Which of these steps are valid? Checking proposed lower bounds for the ³P energy of Ba⁴⁸⁺

In Ba⁴⁸⁺, N = 8 electrons move around a fixed nucleus of charge Z = 56. In atomic units their nonrelativistic Hamiltonian is H = Σ h_i + Σ 1/r_ij, with h = −½∇² − Z/r and the second sum over the 28 pairs. We bound E, the lowest energy with total spin S = 1, orbital angular momentum L = 1 and even parity, in the continuum and not just in a basis set. H conserves those and the z components of S and L, so we fix them all. States and levels of H always mean those of this sector. Working is shown rounded, but the final bounds have been verified in interval arithmetic from the exact integrals. Bounds on E are rounded outwards, and other bounds may be too. Some working uses unrounded values, so its last digits may not match, and a number printed as zero may only be small.

Shells and pairs
The levels of h are −Z²/2n², which is −1568 for the K shell (1s) and −392 for the L shell (2s and 2p). Call everything orthogonal to them external, or X. There h ≥ −Z²/18 = −174.2. The lowest occupation of the shells is K²L⁶, with a one-electron energy of −(7/4)Z² = −5488. Its only ³P term comes from the configuration 1s² 2s² 2p⁴. Call it Φ. Here are the hydrogenic pair states, with the mean number of pairs that Φ has in each.
pair | number | ⟨r₁₂⟩ | ⟨1/r₁₂⟩
1s² ¹S | 1 | 0.03906 | 35.00
1s2s ¹S | 1 | 0.1102 | 12.98
1s2s ³S | 3 | 0.1118 | 10.52
1s2p ¹P° | 2 | 0.09122 | 14.55
1s2p ³P° | 6 | 0.09610 | 12.64
2s² ¹S | 1 | 0.1512 | 8.422
2s2p ¹P° | 2 | 0.1201 | 10.72
2s2p ³P° | 6 | 0.1590 | 7.438
2p² ¹S | 1/3 | 0.1220 | 12.14
2p² ³P | 4 | 0.1289 | 9.188
2p² ¹D | 5/3 | 0.1261 | 10.37
The pairs 2s² ¹S and 2p² ¹S have the same symmetry. The element between them is 0.03371 for r₁₂.

The upper bound
Summed over the pairs, the repulsion is 35.00 + 12.98 + 3·10.52 + 2·14.55 + 6·12.64 + 8.422 + 2·10.72 + 6·7.438 + (1/3)·12.14 + 4·9.188 + (5/3)·10.37 = 317.1, so the hydrogenic state has the energy −5170.9. With Z − q in place of Z in its orbitals, it has −(7/4)(Z² − q²) + 5.662(Z − q). That is least at q = 1.62, and gives E ≤ −5175.5. Hydrogenic orbitals with the separate charges 55.6 for 1s, 54.1 for 2s and 52.8 for 2p, made orthogonal in order of n, give E ≤ −5178.0.

A valid lower bound to start from
Bazley's inequality says that 1/r₁₂ ≥ Π(Π r₁₂ Π)⁻¹Π for any projector Π on pair states. For each pair we may choose Π according to where the other electrons are, since that commutes with everything that acts on the pair. Take Π to project on the KK, KL or LL pair states, whichever makes the number of K electrons 2. The resulting Hamiltonian conserves the occupation of the shells. With two K electrons, each pair within the K and L shells keeps a repulsion of 1/⟨r₁₂⟩. The exception is 2s² ¹S with 2p² ¹S, whose 2 × 2 matrix has to be inverted. That gives them 7.050 and 8.735, with −1.948 between them. All other pairs keep nothing.

Φ keeps a repulsion of 25.60 + 9.075 + 3·8.943 + 2·10.96 + 6·10.41 + 7.050 + 2·8.325 + 6·6.288 + (1/3)·8.735 + 4·7.758 + (5/3)·7.927 = 254.4, which gives an energy of −5233.6. Each other occupation that occurs in the sector has a floor under its energy.
occupation | one-electron energy ≥ | lowest term | repulsion kept | floor
K²L⁵X | −5270.2 | 1s² 2s² 2p³ ⁴S° | 195.9 | −5074.3
K²L⁴X² | −5052.4 | 1s² 2s² 2p² with 1s² 2p⁴ ³P | 145.6 | −4906.9
Of the remaining occupations that symmetry doesn't rule out, K²L³X³ has the lowest floor, −4731.7.
So −5233.6 ≤ E ≤ −5178.0. Here, as exercises, are some proposals for other steps that a proof might take. We set them knowing the answers, and any of them may be wrong on purpose. An operator inequality has to hold in every state, so one test function can refute it, but only an argument can confirm it.

Proposal 1
Let μ and σ² be the mean and variance of H in Φ. Some level lies within σ of μ, so E ≥ μ − σ.
Check: Here μ = −5170.9 and σ² = 4131. The claim is E ≥ −5235.3. But the level within σ of μ needn't be the lowest, unless the second level is above μ + σ = −5106.7. What we have proved is that H is at least −5074.4 on the sector's states orthogonal to Φ, so by the min-max principle its second level is at least that. So the step is valid here. With that floor as β, Temple's inequality E ≥ μ − σ²/(β − μ) gives E ≥ −5213.8.

Proposal 2
Carry our bound over to the same term of Tc³⁵⁺ by scaling, which gives −5233.6·(43/56)² = −3085.8.
Check: With lengths in units of 1/Z, H/Z² is a fixed one-electron operator plus 1/Z times the repulsion. So E/Z² can only fall as Z rises, and a lower bound on it carries over to smaller charges only. A trial state for Tc³⁵⁺, with the charges 42.6 for 1s, 41.1 for 2s and 39.7 for 2p, made orthogonal in order of n, has the energy −2999.4. So the step is valid, and leaves a window of 86.3.

Proposal 3
For the pair state ψ = 2s2p ¹P°, use 1/r₁₂ ≥ w|ψ⟩⟨ψ| with w = 1/(⟨r₁⟩ + ⟨r₂⟩), from the orbitals' mean radii.
Check: Here w = 1/(0.1071 + 0.08929) = 5.09. The sharpest test is the function f = r₁₂ψ, for which the left side is ⟨f|1/r₁₂|f⟩ = ⟨r₁₂⟩ = 0.120 and the right side is w⟨r₁₂⟩² = 0.0735. So the step is valid, and follows from Bazley's inequality, which keeps 1/0.1201 = 8.33.

Proposal 4
Bound the repulsion from above by the kinetic energy, so as to control a term of the wrong sign. For triplet pairs such as 2p² ³P, use 1/r₁₂ ≤ 0.014(−½∇₁² − ½∇₂²) + 6.7.
Check: In that state the two sides are 9.19 and 17.7. The pair's kinetic energy is that of its centre of mass, which can be as small as we like, plus −∇² in the relative position. A triplet's relative motion has odd angular momentum, at least l = 1. So we need the lowest such level of the hydrogenic operator −0.014∇² − 1/r, which is −1/(16·0.014) = −4.46, to be at least −6.7. The step is valid.

Proposal 5
Give both ψ = 1s2p ¹P° and the excited pair ψ′ = 1s3p ¹P° some repulsion, with 1/r₁₂ ≥ 10.3|ψ⟩⟨ψ| + 3.1|ψ′⟩⟨ψ′|.
Check: The mean distances are 0.09122 and 0.2247, whose inverses are 11.0 and 4.45, so each term would be valid alone. But the two states have the same symmetry, and r₁₂ has an element of size 0.0316 between them. The sum is valid exactly if the 2 × 2 matrix of r₁₂ is at most diag(1/10.3, 1/3.1). The diagonal margins are 0.00587 and 0.0979, and their geometric mean, 0.0240, has to be at least that element. So the step is false. The second coefficient would have to come down to 1/(0.2247 + 0.0316²/0.00587) = 2.53.

Proposal 6
Raise the floor under external p electrons. Count the p orbitals χ with radial part r² exp(−10r) along with the K and L shells. Then every p orbital orthogonal to all of these has ⟨h⟩ ≥ −131.
Check: Made orthogonal to 2p, χ has the weight 0.651 in 3p, at −174.2, and 0.345 in 4p, at −98.0. The combination of those two that is orthogonal to χ has ⟨h⟩ = −(0.345·174.2 + 0.651·98.0)/0.996 = −124.4. In the other direction, an orbital orthogonal to χ has a weight of at most 1 − 0.651 in 3p, and the rest is at −98.0 or above. So ⟨h⟩ ≥ −124.6 is valid, and so is the step.

Proposal 7
Suppose that an outer electron feels the screening potential 3.5/(r + 0.027). Make its levels exactly solvable, with 3.5/(r + 0.027) ≥ 2.1/r − 0.011/r².
Check: Multiplied by r²(r + 0.027), this says that 1.40r² − 0.0457r + 0.000297 ≥ 0. That needs 0.0457 to be at most 2√(1.40·0.000297) = 0.0408. So the step is false. At r = 0.0163 the two sides are 80.8 and 87.4.